Rotational levels of ²⁰²Hg¹H⁺ up to J = 20

For the ¹Σ⁺ state of ²⁰²Hg¹H⁺, let ρ = r/(1.601 Å) > 0 be the scaled bond length and z = 1 − 1/ρ. At rotational quantum number J, in cm⁻¹,

H_J = 6.558(−d²/dρ² + J(J + 1)/ρ²) + V, V = 152900z² − 82000z³ − 167000z⁴ − 197000z⁵ + 1000000z⁶.

The constant B = 6.558 belongs to the reduced mass 1.0028 u. V was fitted to CCSD(T)/def2-TZVPP energies from 1.30 to 2.24 Å (rms error 9 cm⁻¹ about its unrounded minimum) and made to keep a single well outside that range; the rounded numbers define H_J.

Bound the lowest eigenvalue E(J) for J ≤ 20, and the rotational constant B₀ = 6.558⟨1/ρ²⟩ of the J = 0 state. All claims are about this model, not about experiment.

Bounds, including the coefficients of linear ones, the range of B₀'s percentage change and any figure marked "at least", are rounded outwards (lower ones down, upper ones up). Gaps and percentages come from the printed numbers.

By Sturm's theorem V ≥ 105180z² for all z < 1. The right side is Kratzer's potential, 105180/ρ² − 210360/ρ + 105180. Its 1/ρ² term joins the centrifugal one, leaving a Coulomb problem at any J. With g = 105180/6.558 = 16038.4263 and n = ½ + √(g + (J + ½)²),

E(J) ≥ 105180·(1 − g/n²).

At J = 0, n = 127.143896 and E ≥ 827; at J = 20, n = 128.791373 and E ≥ 3479. The curve 104800z², also under V and with its own g = 15980.4819, gives a lower bound β on the next level when n is raised by 1.

Trial functions ρ^p exp(−bρ) have rational moments. For J = 0 take p = 151.4 and b = 150, so that (302.8 − k)⟨zᵏ⁺¹⟩ = (2.8 − 2k)⟨zᵏ⟩ + k⟨zᵏ⁻¹⟩ and ⟨z⟩ = 0.00925, ⟨z²⟩ = 0.0033380, ⟨z³⟩ = 4.82×10⁻⁵, ⟨z⁴⟩ = 3.29×10⁻⁵, ⟨z⁵⟩ = 7.25×10⁻⁸ and ⟨z⁶⟩ = 5.50×10⁻⁷. The kinetic energy is 6.558·150²/301.8 = 488.92 and ⟨V⟩ = 510.37 − 3.95 − 5.49 − 0.01 + 0.55. The sum ε, rounded up below, is an upper bound, and with the variance σ² Temple's lower bound is ε − σ²/(β − ε).

J | Kratzer's bound | p | b | ε | σ² | β | Temple's bound
0 | 827 | 151.4 | 150 | 990.4 | 1710 | 2445 | 989.2
5 | 1021 | 151.6 | 150 | 1183.9 | 1680 | 2634 | 1182.6
10 | 1535 | 152.1 | 150 | 1697.4 | 1660 | 3136 | 1696.1
15 | 2359 | 151 | 148 | 2524.0 | 1760 | 3941 | 2522.7
20 | 3479 | 150.1 | 146 | 3653.1 | 1920 | 5036 | 3651.6

At J = 20 the gap between the bounds, relative to the rotational energy 2663, is 6.5% with Kratzer's curve (200 ms) and 0.056% with Temple's (60 ms, given β). Mixing in the powers ρ^(p−2) to ρ^(p+2) gives [3652.7222, 3652.7234], or 4.5×10⁻⁵% (4 ms, given β, p and b), and with ρ^(p−4) to ρ^(p+4) the gap is 7.5×10⁻⁷% (7 ms). Those nine functions give 990.10044 ≤ E(0) ≤ 990.10046, 1183.56922 ≤ E(5) ≤ 1183.56923, 1697.00496 ≤ E(10) ≤ 1697.00497, 2523.67284 ≤ E(15) ≤ 2523.67286 and 3652.72315 ≤ E(20) ≤ 3652.72317.

H_J is linear in λ = J(J + 1), so E is a minimum of linear functions and concave in λ. It lies above the chord from λ = 0 to 420, and below the line given by the J = 0 trial function, whose ⟨1/ρ²⟩ is 300²/(302.8·301.8). For all 21 values of J at once,

990.1 + 6.33957λ ≤ E(J) ≤ 990.4 + 6.45861λ.

At J = 10 (λ = 110) this reads 1687.4527 ≤ E ≤ 1700.8471. The chord loses 9.6 there, against 160 for Kratzer's curve.

B₀ is the slope at λ = 0, so it lies between the slopes of the chords on either side. The operator is just as well defined for the unphysical λ = ±¼. Thirteen functions give E ≥ 988.486076 at λ = −¼, E ≤ 990.100453 at 0 and E ≥ 991.714793 at ¼, so 6.45736 ≤ B₀ ≤ 6.45751. Zero-point motion thus changes the rotational constant of ²⁰²Hg¹H⁺ by −1.535% to −1.532%. Dunham's first-order estimate, with ω = 2√(6.558·152900) and a₁ = −82000/152900 − 2, is B + 3B²(1 + a₁)/ω = 6.45903, too high by at least 0.0015.

Concavity also makes the rigid rotor E(0) + B₀λ an upper bound. Its certified excess, beside the usual centrifugal estimate (6.558²/152900)λ², is:

J | excess | estimate
5 | [0.2520, 0.2566] | 0.25315
10 | [3.405, 3.422] | 3.40346
15 | [16.193, 16.231] | 16.2016
20 | [49.468, 49.532] | 49.6174

At J = 20 the estimate is too high by at least 0.085.

Gaps and ratios use the printed bounds unless stated. Intermediate decimals and uncertified values are each rounded from full precision.